FH₃¹¹⁺ as an irregular cluster: a two-sided bound from Temple's inequality, with the next level bounded by Sturmians

An electron moves around these fixed nuclei, with positions (x, y, z) in bohr:
  1: charge 9 at (0, 0, 0)
  2: charge 1 at (0.22, −0.37, 0.01)
  3: charge 1 at (0.34, 0.07, 0.02)
  4: charge 1 at (−0.36, −0.1, 0.02)
E is the ground-state energy. In atomic units, without the constant repulsion between the nuclei, H = −∇²/2 + V, where V is the sum over the nuclei of −(charge)/(distance from the nucleus). Write Δ for ∇².
A variational calculation with many Gaussians gives E ≈ −48.355 (computed). It guides the search, but the proof does not rely on it. The task is to bound E from both sides, without a basis set. Proved bounds are rounded outwards at each step, and the window comes from the printed bounds.

Let E₁ be the next level. On these states (H − E)(H − E₁) ≥ 0, as no level lies between. For a trial state with mean ⟨H⟩ < E₁ and variance σ² = ⟨H²⟩ − ⟨H⟩², that gives
  ⟨H⟩ − σ²/(E₁ − ⟨H⟩) ≤ E ≤ ⟨H⟩ (Temple's inequality).
E₁ may be replaced by a proved lower bound that is still above ⟨H⟩, but not by a variational estimate, which is too high. So first bound E₁ from below.

Let T = (k² − ∇²)/2. By the Birman–Schwinger principle, H has as many levels below −k²/2 as −kT⁻¹V has eigenvalues above k. For one nucleus of charge Z, that operator's eigenvalues are Z/n, and its eigenfunctions are the Sturmians of shell n, which are hydrogen-like orbitals that all have the exponent k. Keep the shells n ≤ N on each nucleus, and raise its other eigenvalues to Z/(N + 1). In the inner product ⟨f|T|g⟩, that gives
  −kT⁻¹V ≤ C + F,
where the number C is the sum of Z/(N + 1) over the nuclei, and F is the sum of Z(1/n − 1/(N + 1)) times the projection on each shell that is kept. F has finite rank, so its eigenvalues are those of a small matrix of the Sturmians' overlaps. These are polynomials times exponentials, such as (1 + kR) exp(−kR) for two 1s Sturmians a distance R apart. If C plus F's second largest eigenvalue on these states is at most k, then E₁ ≥ −k²/2. Here are the smallest such k, rounded up, as shells are added:
  N | size of the matrix | C | k | F's two largest eigenvalues | −k²/2, rounded down
  1 | 4 | 6.000 | 6.52 | 4.643, 0.518 | −22
  2 | 20 | 4.000 | 6.02 | 6.447, 2.011 | −19
One more step, not shown, raises the bound by less than 5% of its distance from the computed E, so it is not kept. At k = 6.02, the condition was verified in interval arithmetic, which proves E₁ ≥ −19.

Terms that are alike share a coefficient, and are written as sums:
  Σ is over all the nuclei
  Σ_A is over nucleus 1
  Σ_B is over nucleus 2
  Σ_K is over the pair (1, 3), 0.35 apart
  Σ_L is over the pair (1, 4), 0.37 apart
  Σ_M is over the pair (1, 2), 0.43 apart
Inside a sum, a is the electron's distance from the first nucleus and b from the second. So |∇a| = 1 and Δa = 2/a, and c = ∇a·∇b is the cosine of the angle between the directions to the two nuclei. Also r² = x² + y² + z².

Now take ψ = P, with P a combination of Slater-like functions, so that Hψ = VP − ΔP/2. The variance is the mean square of Hψ/ψ − ⟨H⟩, the deviation of the local energy. The tables of regions show where that is large, but do not steer the search. Each round scans a fixed list of functions, with exponents and constants sized from the variational calculation, skipping any that are nearly combinations of those in use. Of the candidates that do not raise ⟨H⟩ too far, it keeps the one that gives the least σ². The others shown are sampled afterwards, favouring a low σ² or ⟨H⟩ but leaving out near-ties with the one kept. These rounds are only computed, and the last state is then treated rigorously.

Using the computed E, draw an exponent at random near 0.9√(−2E), and round it. Start with equal orbitals on all the nuclei, P = Σ(exp(−8.5a)).
Then ⟨H⟩ ≈ −24.5 and σ² ≈ 2500. Temple's correction is about 2500/5.5 ≈ 450.

Round 1. The variance comes from these regions:
  region | probability | share of σ² | mean deviation there
  within 0.1 of nucleus 1 | 6% | 6% | −48
  within 0.1 of nucleus 2 | 5% | 28% | 80
  within 0.1 of nucleus 3 | 5% | 26% | 70
  within 0.1 of nucleus 4 | 4% | 27% | 80
  in between | 70% | 12% | −10
  over 0.3 from every nucleus | 10% | 1% | −15
Some of the candidates have these Laplacians:
  f = Σ_M(exp(−8.5a)/(0.5 + b)), Δf = Σ_M((−17/(a(0.5 + b)) + 72.25/(0.5 + b) − 2/(b(0.5 + b)²) + 17c/(0.5 + b)² + 2/(0.5 + b)³) exp(−8.5a)).
  f = Σ_M((a + b)² exp(−4.25a − 4.25b)), Δf = Σ_M((4(a + b)/a − 8.5(a + b)²/a + 4(a + b)/b − 8.5(a + b)²/b + 4(1 + c) − 34(1 + c)(a + b) + 36.125(1 + c)(a + b)²) exp(−4.25a − 4.25b)).
  f = Σ_L(a exp(−8.5b)), Δf = Σ_L((2/a − 17a/b + 72.25a − 17c) exp(−8.5b)).
  f = Σ_L(exp(−8.5a − 4.25b)), Δf = Σ_L((−17/a − 8.5/b + 18.0625(5 + 4c)) exp(−8.5a − 4.25b)).
With the coefficients that minimize σ² for each of the 90 candidates, the results include:
  function | its coefficient | ⟨H⟩ | σ²
  Σ_M(exp(−8.5a)/(0.5 + b)) | 300 | −47.82 | 45.0
  Σ_M((a + b)² exp(−4.25a − 4.25b)) | 240 | −27.48 | 360
  Σ_L(a exp(−8.5b)) | −2.1 | −26.82 | 2280
  Σ_L(exp(−8.5a − 4.25b)) | 220 | −39.79 | 589
Keep Σ_M(exp(−8.5a)/(0.5 + b)). Rounded, P = Σ(exp(−8.5a)) + 300 Σ_M(exp(−8.5a)/(0.5 + b)).
Then ⟨H⟩ ≈ −47.8 and σ² ≈ 45. Temple's correction is about 45/29 ≈ 1.6.

Round 2. The variance comes from these regions:
  region | probability | share of σ² | mean deviation there
  within 0.1 of nucleus 1 | 25% | 48% | −4
  within 0.1 of nucleus 2 | under 0.5% | 3% | 22
  over 0.3 from every nucleus | 5% | under 0.5% | 0.5
  elsewhere | 70% | 49% | 1
Some of the candidates have these Laplacians:
  f = Σ_M((a² − b²) exp(−15a)), Δf = Σ_M((−90a + 30b²/a + 225a² − 225b² + 60bc) exp(−15a)).
  f = Σ_M(exp(−4.25a − 4.25b)), Δf = Σ_M((−8.5/a − 8.5/b + 36.125(1 + c)) exp(−4.25a − 4.25b)).
  f = Σ_L((a − b) exp(−8.5a)), Δf = Σ_L((2/a − 2/b − 34 + 17b/a + 72.25a − 72.25b + 17c) exp(−8.5a)).
  f = Σ_L(exp(−7.5a − 7.5b)), Δf = Σ_L((−15/a − 15/b + 112.5(1 + c)) exp(−7.5a − 7.5b)).
  f = Σ_K((a² − b²) exp(−15a)), Δf = Σ_K((−90a + 30b²/a + 225a² − 225b² + 60bc) exp(−15a)).
With the coefficients that minimize σ² for each of the 89 candidates, the results include:
  function | its coefficient | ⟨H⟩ | σ²
  Σ_M((a² − b²) exp(−15a)) | −170 | −48.04 | 18.8
  Σ_M(exp(−4.25a − 4.25b)) | −20 | −48.15 | 25.4
  Σ_L((a − b) exp(−8.5a)) | −68 | −47.83 | 33.9
  Σ_L(exp(−7.5a − 7.5b)) | −330 | −47.87 | 43.7
  y² exp(−8.5√(0.05 + r²))/(0.05 + r²) | −100 | −47.87 | 42.1
  Σ_K((a² − b²) exp(−15a)) | −190 | −47.94 | 27.6
Keep Σ_M((a² − b²) exp(−15a)). Rounded, P = Σ(exp(−8.5a)) + 240 Σ_M(exp(−8.5a)/(0.5 + b)) − 170 Σ_M((a² − b²) exp(−15a)).
Then ⟨H⟩ ≈ −48.05 and σ² ≈ 19. Temple's correction is about 19/29 ≈ 0.66.

Round 3. The variance comes from these regions:
  region | probability | share of σ² | mean deviation there
  within 0.1 of nucleus 1 | 26% | 12% | −0.6
  within 0.1 of nucleus 2 | under 0.5% | 7% | 23
  within 0.1 of nucleus 3 | under 0.5% | 1% | −7
  over 0.3 from every nucleus | 5% | 1% | within ±0.05
  elsewhere | 69% | 79% | 0.2
Some of the candidates have these Laplacians:
  f = y exp(−8.5√(0.05 + r²))/(0.05 + r²), Δf = (−42.5y/((0.05 + r²)√(0.05 + r²)) − 10y/(0.05 + r²)² + 72.25r²y/(0.05 + r²)² + 42.5r²y/((0.05 + r²)²√(0.05 + r²)) + 8r²y/(0.05 + r²)³) exp(−8.5√(0.05 + r²)).
  f = Σ_K(exp(−8.5a)/(0.2 + b)), Δf = Σ_K((−17/(a(0.2 + b)) + 72.25/(0.2 + b) − 2/(b(0.2 + b)²) + 17c/(0.2 + b)² + 2/(0.2 + b)³) exp(−8.5a)).
  f = Σ_A(a² exp(−15a)), Δf = Σ_A((6 − 90a + 225a²) exp(−15a)).
With the coefficients that minimize σ² for each of the 88 candidates, the results include:
  function | its coefficient | ⟨H⟩ | σ²
  Σ_M(exp(−4.25a − 4.25b)) | −18 | −48.22 | 12.0
  y exp(−8.5√(0.05 + r²))/(0.05 + r²) | 48 | −48.20 | 11.3
  Σ_K(exp(−8.5a)/(0.2 + b)) | 280 | −48.11 | 15.0
  Σ_A(a² exp(−15a)) | 500 | −48.06 | 18.4
Keep y exp(−8.5√(0.05 + r²))/(0.05 + r²). Rounded, P = Σ(exp(−8.5a)) + 400 Σ_M(exp(−8.5a)/(0.5 + b)) − 230 Σ_M((a² − b²) exp(−15a)) + 50y exp(−8.5√(0.05 + r²))/(0.05 + r²).
Then ⟨H⟩ ≈ −48.20 and σ² ≈ 11. Temple's correction is about 11/29 ≈ 0.38.

Round 4. The variance comes from these regions:
  region | probability | share of σ² | mean deviation there
  within 0.1 of nucleus 1 | 27% | 9% | −1.0
  within 0.1 of nucleus 2 | under 0.5% | 10% | 23
  within 0.1 of nucleus 3 | under 0.5% | 2% | −8
  within 0.1 of nucleus 4 | under 0.5% | 1% | −10
  in between | 68% | 77% | 0.4
  over 0.3 from every nucleus | 5% | 1% | 0.6
Some of the candidates have these Laplacians:
  f = Σ_M(exp(−8.5b)/(0.5 + a)), Δf = Σ_M((−17/(b(0.5 + a)) + 72.25/(0.5 + a) − 2/(a(0.5 + a)²) + 17c/(0.5 + a)² + 2/(0.5 + a)³) exp(−8.5b)).
  f = Σ_B(a² exp(−15a)), Δf = Σ_B((6 − 90a + 225a²) exp(−15a)).
  f = Σ_M(exp(−15a − 15b)), Δf = Σ_M((−30/a − 30/b + 450 + 450c) exp(−15a − 15b)).
  f = Σ_M((b² − a²) exp(−15b)), Δf = Σ_M((30a²/b − 90b − 225a² + 60ac + 225b²) exp(−15b)).
With the coefficients that minimize σ² for each of the 87 candidates, the results include:
  function | its coefficient | ⟨H⟩ | σ²
  Σ_M(exp(−4.25a − 4.25b)) | −19 | −48.29 | 6.17
  Σ_M(exp(−8.5b)/(0.5 + a)) | −2.1 | −48.24 | 9.10
  Σ_B(a² exp(−15a)) | no gain (meaning under about 1%)
  Σ_M(exp(−15a − 15b)) | −1300 | −48.25 | 6.88
  Σ_M((b² − a²) exp(−15b)) | 7.5 | −48.20 | 10.9
Keep Σ_M(exp(−4.25a − 4.25b)). Rounded, P = Σ(exp(−8.5a)) + 90 Σ_M(exp(−8.5a)/(0.5 + b)) − 40 Σ_M((a² − b²) exp(−15a)) + 10y exp(−8.5√(0.05 + r²))/(0.05 + r²) − 20 Σ_M(exp(−4.25a − 4.25b)).
Then ⟨H⟩ ≈ −48.29 and σ² ≈ 6.3. Temple's correction is about 6.3/29 ≈ 0.22.

Round 5. The variance comes from these regions:
  region | probability | share of σ² | mean deviation there
  within 0.1 of nucleus 1 | 27% | 21% | 0.3
  within 0.1 of nucleus 2 | under 0.5% | 1% | −7
  within 0.1 of nucleus 3 | under 0.5% | 1% | −1
  within 0.1 of nucleus 4 | under 0.5% | 3% | 2
  in between | 68% | 71% | −0.1
  over 0.3 from every nucleus | 5% | 3% | −0.3
Some of the candidates have these Laplacians:
  f = Σ_L(exp(−4.25a − 8.5b)), Δf = Σ_L((−8.5/a − 17/b + 18.0625(5 + 4c)) exp(−4.25a − 8.5b)).
  f = exp(−8.5√(0.02 + r²)), Δf = (72.25r²/(0.02 + r²) + 8.5r²/((0.02 + r²)√(0.02 + r²)) − 25.5/√(0.02 + r²)) exp(−8.5√(0.02 + r²)).
  f = Σ_L(exp(−4.25a − 4.25b)/(a + b)), Δf = Σ_L((−8.5/(a(a + b)) − 8.5/(b(a + b)) + 36.125(1 + c)/(a + b) − 2/(a(a + b)²) − 2/(b(a + b)²) + 17(1 + c)/(a + b)² + 4(1 + c)/(a + b)³) exp(−4.25a − 4.25b)).
With the coefficients that minimize σ² for each of the 86 candidates, the results include:
  function | its coefficient | ⟨H⟩ | σ²
  Σ_L(exp(−4.25a − 8.5b)) | no gain
  exp(−8.5√(0.02 + r²)) | 17 | −48.322 | 3.77
  Σ_L(exp(−8.5a − 4.25b)) | 47 | −48.328 | 3.58
  Σ_L(exp(−4.25a − 4.25b)/(a + b)) | 3.7 | −48.314 | 5.22
Keep Σ_L(exp(−8.5a − 4.25b)). Rounded, P = Σ(exp(−8.5a)) + 150 Σ_M(exp(−8.5a)/(0.5 + b)) − 70 Σ_M((a² − b²) exp(−15a)) + 20y exp(−8.5√(0.05 + r²))/(0.05 + r²) − 25 Σ_M(exp(−4.25a − 4.25b)) + 50 Σ_L(exp(−8.5a − 4.25b)).
Then ⟨H⟩ ≈ −48.33 and σ² ≈ 3.6. Temple's correction is about 3.6/29 ≈ 0.12.

Round 6. The variance comes from these regions:
  region | probability | share of σ² | mean deviation there
  within 0.1 of nucleus 1 | 27% | 16% | −0.2
  within 0.1 of nucleus 2 | under 0.5% | 2% | −1
  within 0.1 of nucleus 3 | under 0.5% | 2% | −5
  within 0.1 of nucleus 4 | under 0.5% | 9% | 9
  in between | 68% | 67% | 0.1
  over 0.3 from every nucleus | 5% | 4% | −0.7
Some of the candidates have these Laplacians:
  f = Σ_B(a exp(−8.5a)), Δf = Σ_B((2/a − 34 + 72.25a) exp(−8.5a)).
With the coefficients that minimize σ² for each of the 85 candidates, the results include:
  function | its coefficient | ⟨H⟩ | σ²
  exp(−8.5√(0.02 + r²)) | 15 | −48.334 | 2.76
  Σ_B(a exp(−8.5a)) | 5.7 | −48.332 | 3.44
  Σ_M(exp(−15a − 15b)) | −650 | −48.340 | 2.29
Keep Σ_M(exp(−15a − 15b)). Rounded, P = Σ(exp(−8.5a)) + 120 Σ_M(exp(−8.5a)/(0.5 + b)) − 60 Σ_M((a² − b²) exp(−15a)) + 13y exp(−8.5√(0.05 + r²))/(0.05 + r²) − 17 Σ_M(exp(−4.25a − 4.25b)) + 30 Σ_L(exp(−8.5a − 4.25b)) − 600 Σ_M(exp(−15a − 15b)).
Then ⟨H⟩ ≈ −48.338 and σ² ≈ 2.3. Temple's correction is about 2.3/29 ≈ 0.079.
One more round still finds a gain, but only six rounds were planned, so stop here.

For the last state kept, integration with interval arithmetic on boxes, with separate bounds at the nuclei and far away, gives −48.3447 ≤ ⟨H⟩ ≤ −48.3318 and σ² ≤ 2.37. Temple's correction is at most 2.37/29.3 ≤ 0.0809, which proves −48.4256 ≤ E ≤ −48.3318, a window of 0.094.